Cutting a 15-site piece of the square lattice into fragments: lower bounds in the extended Hubbard model

The sites, with one orbital each, lie on a square grid:

 1   2   3   4
 5   6   7   8
 9  10      11
12  13  14  15

The 20 nearest-neighbour bonds are 1–2–3–4, 5–6–7–8, 9–10, 12–13–14–15, 1–5, 2–6, 3–7, 4–8, 5–9, 6–10, 8–11, 9–12, 10–13 and 11–15. The Hamiltonian is H = −t Σ hᵢⱼ + U Σ nᵢ↑nᵢ↓ + V Σ (nᵢ − 1)(nⱼ − 1), where hᵢⱼ = Σσ (c†ᵢσ cⱼσ + h.c.) hops along a bond. Here t = 1, U = 3 and V = 0.5 on the bonds, so energies are in units of t.

We bound E₀, the lowest energy of this finite lattice model with 10 electrons, using interacting pieces of at most six sites.

Bounds are rounded outwards (lower ones down, upper ones up, after a tiny safety margin that can shift even round values). Gaps and percentages come from the printed numbers.

From above, the best determinant found, with Sᶻ = 1, gives −13.501 and a matrix-product state of bond dimension 200 gives E₀ ≤ −14.479, with a hopping energy of −17.3. For a lower bound, put xᵢ = nᵢ − 1 and qᵢ = xᵢ²/2. Since Σxᵢ = −5, the on-site terms equal 3Σqᵢ − 7.5, and any multiple μ(Σxᵢ + 5) can be subtracted. If H is cut into pieces, E₀ is at least the sum of their lowest eigenvalues, each taken over all electron numbers N and spins S (Anderson's bound).

Start with the bonds. Each term is shared equally among those of the 20 pieces that contain it. Here μ = −3.6, which leaves a constant of 10.5. Like pieces share a row.

piece | how many | N, S | energy ≥
−h₁₂ + 1.5q₁ + q₂ + 1.8x₁ + 1.2x₂ + 0.5x₁x₂ | 8 | 1, 1/2 | −1.891
−h₂₃ + q₂ + q₃ + 1.2(x₂ + x₃) + 0.5x₂x₃ | 6 | 2, 0 | −1.766
−h₂₆ + q₂ + 0.75q₆ + 1.2x₂ + 0.9x₆ + 0.5x₂x₆ | 4 | 2, 0 | −1.840
−h₁₁,₁₅ + 1.5(q₁₁ + q₁₅) + 1.8(x₁₁ + x₁₅) + 0.5x₁₁x₁₅ | 2 | 1, 1/2 | −2.051

So E₀ ≥ 10.5 − 8×1.891 − 6×1.766 − 4×1.840 − 2×2.051 = −26.686. The pieces' ground states disagree: ⟨q₁₁⟩ is 0.250 in {11, 15} but 0.293 in {8, 11} (the symmetry-averaged trial state has 0.218). Moving a little of a term to the piece where it contributes the higher energy raises the sum.

The next table tunes the shares, then adds a free-electron piece that spans the whole graph (its minimum is −Σ|one-electron levels|), and then lets overlapping pieces trade terms Sᵢ·Sⱼ, xᵢxⱼ and longer hops that cancel in the sum. Each entry has its own tuned μ. A linking piece is a bond that those rings miss, with its neighbours if that makes at most six.

pieces | how many | sites in each | equal | tuned | free piece | trades | gap/hopping energy | seconds
bonds | 20 | 2 | −26.58 | −26.03 | −18.07 | −18.07 | 21% | 1.7
stars (a site and its neighbours) | 15 | 3–5 | −21.82 | −19.22 | −17.20 | −16.55 | 12% | 5.4
connected triples | 36 | 3 | −25.98 | −23.46 | −17.78 | −17.30 | 16% | 7.2
squares with linking pieces | 9 | 4–5 | −19.79 | −18.32 | −16.71 | −16.47 | 12% | 2.6
connected sets of four | 63 | 4 | −22.31 | −18.20 | −16.80 | −16.38 | 11% | 27
fused squares (joined in pairs where they share a bond) with linking pieces | 8 | 4–6 | −17.66 | −16.17 | −16.07 | −15.78 | 7.5% | 9.3

For the fused squares with linking pieces, the three steps remove 47%, 3% and 9% of the equal shares' gap. The connected sets of four end above the squares with linking pieces, although the latter have up to five sites.

Here is a whole certificate on the fused squares with linking pieces, with the shares from the column “free piece” rounded. Here μ = −2.13, which leaves a constant of 3.15. Copies are images under the symmetry (2↔5, 3↔9, 4↔12, 7↔10, 8↔13, 11↔14). A piece's slack is its mean in the symmetry-averaged trial state less its bound.

piece | copies | N, S | energy ≥ | slack
−0.47h₁₂ − 0.29h₁₅ − 0.27h₂₃ − 0.31h₂₆ − 0.14h₃₇ − 0.23h₅₆ − 0.2h₆₇ + 1.5q₁ + 2.08q₂ + 0.09q₃ + 0.72q₅ + 1.35q₆ + 0.1q₇ + 0.93x₁ + 1.14x₂ + 0.14x₃ + 0.47x₅ + 0.63x₆ + 0.12x₇ + 0.27x₁x₂ + 0.23(x₁x₅ + x₂x₃) + 0.45x₂x₆ − 0.16x₃x₇ + 0.17x₅x₆ + 0.11x₆x₇ | 2 | 4, 0 | −1.550 | 0.177
−0.43h₂₃ − 0.18h₂₆ − 0.71h₃₄ − 0.59h₃₇ − 0.49h₄₈ − 0.42h₆₇ − 0.53h₇₈ + 0.2q₂ + 2.91q₃ + 2.6q₄ + 0.15q₆ + 2.79q₇ + 0.93q₈ + 0.22x₂ + 1.71x₃ + 1.62x₄ + 0.29x₆ + 1.64x₇ + 0.55x₈ + 0.27x₂x₃ − 0.12x₂x₆ + 0.5x₃x₄ + 0.66x₃x₇ + 0.19x₄x₈ + 0.39x₆x₇ + 0.21x₇x₈ | 2 | 5, 1/2 | −2.866 | 0.242
−0.22h₄₈ − 0.17h₇₈ − 0.5h₈,₁₁ − 0.35h₁₁,₁₅ + 0.4q₄ + 0.11q₇ + 1.99q₈ + 1.89q₁₁ + 0.41q₁₅ + 0.26x₄ + 0.11x₇ + 1.15x₈ + 1.07x₁₁ + 0.28x₁₅ + 0.31x₄x₈ + 0.29x₇x₈ + 0.47x₈x₁₁ + 0.07x₁₁x₁₅ | 2 | 4, 0 | −1.191 | 0.166
−0.15h₈,₁₁ − 0.22h₁₁,₁₅ − 0.16h₁₄,₁₅ + 0.08q₈ + 0.94q₁₁ + 0.17q₁₄ + 1.09q₁₅ + 0.08x₈ + 0.55x₁₁ + 0.14x₁₄ + 0.61x₁₅ + 0.03x₈x₁₁ + 0.34x₁₁x₁₅ + 0.09x₁₄x₁₅ | 2 | 3, 1/2 | −0.564 | 0.061
−0.24(h₁₂ + h₁₅) − 0.3(h₂₃ + h₅₉ + h₇₈ + h₁₀,₁₃) − 0.28(h₂₆ + h₅₆) − 0.29(h₃₄ + h₄₈ + h₉,₁₂ + h₁₂,₁₃) − 0.27(h₃₇ + h₉,₁₀ + h₁₁,₁₅ + h₁₄,₁₅) − 0.38(h₆₇ + h₆,₁₀) − 0.35(h₈,₁₁ + h₁₃,₁₄) + 0.27x₁ + 0.3(x₂ + x₅) + 0.28(x₃ + x₉) + 0.25(x₄ + x₁₂) + 0.29x₆ + 0.26(x₇ + x₁₀) + 0.35(x₈ + x₁₃ + x₁₅) + 0.37(x₁₁ + x₁₄) | 1 | free | −6.899 | 0.320

So E₀ ≥ 3.15 − 2×1.550 − 2×2.866 − 2×1.191 − 2×0.564 − 6.899 = −16.091. The slacks of all copies add up to 1.612, which is this certificate's gap, and 30% of that lies in the piece on {2, 3, 4, 6, 7, 8} and its image. The best entry in the table of all the cuts gives −15.78 ≤ E₀ ≤ −14.479.